A sum of squares for the transverse-field Ising model on the complete bipartite graph of 3 + 4 sites

Each site has a spin ½ with Pauli matrices X, Y, Z, and a string is a product of these. Enclose the lowest eigenvalue E₀ of
  (a) H = −Z₁Z₄ − Z₁Z₅ − Z₁Z₆ − Z₁Z₇ − Z₂Z₄ − Z₂Z₅ − Z₂Z₆ − Z₂Z₇ − Z₃Z₄ − Z₃Z₅ − Z₃Z₆ − Z₃Z₇ − 5X₁ − 5X₂ − 5X₃ − 5X₄ − 5X₅ − 5X₆ − 5X₇
  (b) H = −Z₁Z₄ − Z₁Z₅ − Z₁Z₆ − Z₁Z₇ − Z₂Z₄ − Z₂Z₅ − Z₂Z₆ − Z₂Z₇ − Z₃Z₄ − Z₃Z₅ − Z₃Z₆ − Z₃Z₇ − X₁ − X₂ − X₃ − X₄ − X₅ − X₆ − X₇

Bounds are rounded outwards (lower ones down, upper ones up). Unless stated otherwise, percentages come from the rounded numbers as printed.

(a) Giving each term its own lowest eigenvalue, E₀ ≥ −47. The aim is to write the energy as a constant plus squares A†A, whose means cannot be negative. H is unchanged by the site permutations (4 5 6 7), (1 2), (1 3) and (4 5). Average the ground state over the group that these generate, and write ≃ between operators that then have equal means. Then H ≃ −12Z₁Z₄ − 15X₁ − 20X₄. In A†A, two strings with real coefficients leave a cross term only if they commute, and a relative factor i reverses that. Take
  A₁ = 9 − 2Z₁Z₅ − Z₂Z₅ − Z₃Z₅ − 8X₅
    A₁² = 151 − 36Z₁Z₅ − 18Z₂Z₅ − 18Z₃Z₅ − 144X₅ + 4Z₁Z₂ + 4Z₁Z₃ + 2Z₂Z₃ ≃ 151 − 72Z₁Z₄ − 144X₄ + 10Z₁Z₂
  A₂ = 10Z₁ − 2Z₅ − Z₃ − 10iY₁
    A₂†A₂ = 205 − 40Z₁Z₅ − 20Z₁Z₃ − 200X₁ + 4Z₃Z₅ ≃ 205 − 36Z₁Z₄ − 20Z₁Z₂ − 200X₁
Let W = 2A₁² + A₂†A₂, and compare it with the energy term by term:
operator | coefficient in W | in 15H
Z₁Z₄ | 2·(−72) − 36 = −180 | −180
X₁ | −200 | −225
X₄ | 2·(−144) = −288 | −300
Z₁Z₂ | 2·10 − 20 = 0 | 0
1 | 2·151 + 205 = 507 | 0
So 15H ≃ W − 507 − 25X₁ − 12X₄. As ⟨W⟩ ≥ 0 and no string's mean exceeds 1 in size, E₀ ≥ (−507 − 25 − 12)/15 = −544/15 ≥ −36.2667.

For an upper bound, take the state with X₁ = X₂ = X₃ = X₄ = X₅ = X₆ = X₇ = 1. Only products of the fixed strings have nonzero means, so ⟨Z₁Z₄⟩ = ⟨Z₁Z₅⟩ = ⟨Z₁Z₆⟩ = ⟨Z₁Z₇⟩ = ⟨Z₂Z₄⟩ = ⟨Z₂Z₅⟩ = ⟨Z₂Z₆⟩ = ⟨Z₂Z₇⟩ = ⟨Z₃Z₄⟩ = ⟨Z₃Z₅⟩ = ⟨Z₃Z₆⟩ = ⟨Z₃Z₇⟩ = 0. This gives ⟨H⟩ = −5 − 5 − 5 − 5 − 5 − 5 − 5 = −35.

Hence −36.2667 ≤ E₀ ≤ −35, a gap of 3.6% of the trial energy's depth below the spectrum's mean (at 0). Numerically (uncertified) E₀ ≈ −35.6550, so the upper bound has 52% of the slack. Of the unrounded lower bound's slack in the ground state, in shares rounded to add up, the squares in turn hold 42%, 49%, and the leftover terms 9%.

(b) Term by term, E₀ ≥ −19. Average as before. Then H ≃ −12Z₁Z₄ − 3X₁ − 4X₄. Take
  A₁ = 8 − 10Z₃Z₅ − 3X₃ + iZ₂Y₄ − iZ₃Y₄ − iZ₁Y₅ + iZ₂Y₅ + 3iZ₃Y₅ + iZ₂Y₆ − iZ₃Y₆ + iZ₂Y₇ − iZ₃Y₇ + Z₂Z₃
    A₁†A₁ = 191 − 160Z₃Z₅ − 48X₃ + 16Z₂Z₃ + 20Z₁Z₃X₅ − 20Z₂Z₃X₅ − 60X₅ − 20Z₂Z₅ + 6Y₃Y₄ − 18Y₃Y₅ + 6Y₃Y₆ + 6Y₃Y₇ − 2Z₁Z₂Y₄Y₅ − 4Y₄Y₅ + 4Z₂Z₃Y₄Y₅ + 4Y₄Y₆ − 4Z₂Z₃Y₄Y₆ + 4Y₄Y₇ − 4Z₂Z₃Y₄Y₇ + 2Z₁Z₃Y₄Y₅ − 2Z₁Z₂ − 6Z₁Z₃ − 2Z₁Z₂Y₅Y₆ + 2Z₁Z₃Y₅Y₆ − 2Z₁Z₂Y₅Y₇ + 2Z₁Z₃Y₅Y₇ − 4Y₅Y₆ + 4Z₂Z₃Y₅Y₆ − 4Y₅Y₇ + 4Z₂Z₃Y₅Y₇ + 4Y₆Y₇ − 4Z₂Z₃Y₆Y₇ ≃ 191 − 180Z₁Z₄ − 48X₁ + 8Z₁Z₂ − 60X₄
Let W = A₁†A₁:
operator | in W | in 16H
Z₁Z₄ | −180 | −192
X₁ | −48 | −48
X₄ | −60 | −64
Z₁Z₂ | 8 | 0
1 | 191 | 0
So 16H ≃ W − 191 − 12Z₁Z₄ − 4X₄ − 8Z₁Z₂. Thus E₀ ≥ (−191 − 12 − 4 − 8)/16 = −215/16 = −13.4375.

For an upper bound, take these blocks side by side (unnormalized, with Z = 1 on ↑):
  |↑↓⟩ + |↓↑⟩ + 7|↓↓⟩ on sites 1 and 7, with ⟨X₁⟩ = ⟨X₇⟩ = 14/51, ⟨Z₁⟩ = ⟨Z₇⟩ = −49/51, ⟨Z₁Z₇⟩ = 47/51
  |↑↓↓⟩ + |↓↑↓⟩ + |↓↓↑⟩ + 7|↓↓↓⟩ on sites 2, 4 and 5, with ⟨X₂⟩ = ⟨X₄⟩ = ⟨X₅⟩ = 7/26, ⟨Z₂⟩ = ⟨Z₄⟩ = ⟨Z₅⟩ = −25/26, ⟨Z₂Z₄⟩ = ⟨Z₂Z₅⟩ = 12/13
  |↑↓⟩ + |↓↑⟩ + 7|↓↓⟩ on sites 3 and 6, with ⟨X₃⟩ = ⟨X₆⟩ = 14/51, ⟨Z₃⟩ = ⟨Z₆⟩ = −49/51, ⟨Z₃Z₆⟩ = 47/51
A term's mean is the product of its parts' means in the blocks. This gives ⟨H⟩ = −(−49/51)·(−25/26) − (−49/51)·(−25/26) − (−49/51)·(−49/51) − 47/51 − 12/13 − 12/13 − (−25/26)·(−49/51) − (−25/26)·(−49/51) − (−49/51)·(−25/26) − (−49/51)·(−25/26) − 47/51 − (−49/51)·(−49/51) − 14/51 − 7/26 − 14/51 − 7/26 − 7/26 − 14/51 − 14/51 ≤ −12.9842.

Hence −13.4375 ≤ E₀ ≤ −12.9842, a gap of 3.5% of the trial energy's depth below the spectrum's mean (at 0). Numerically E₀ ≈ −13.0514, so the lower bound has 85% of the slack.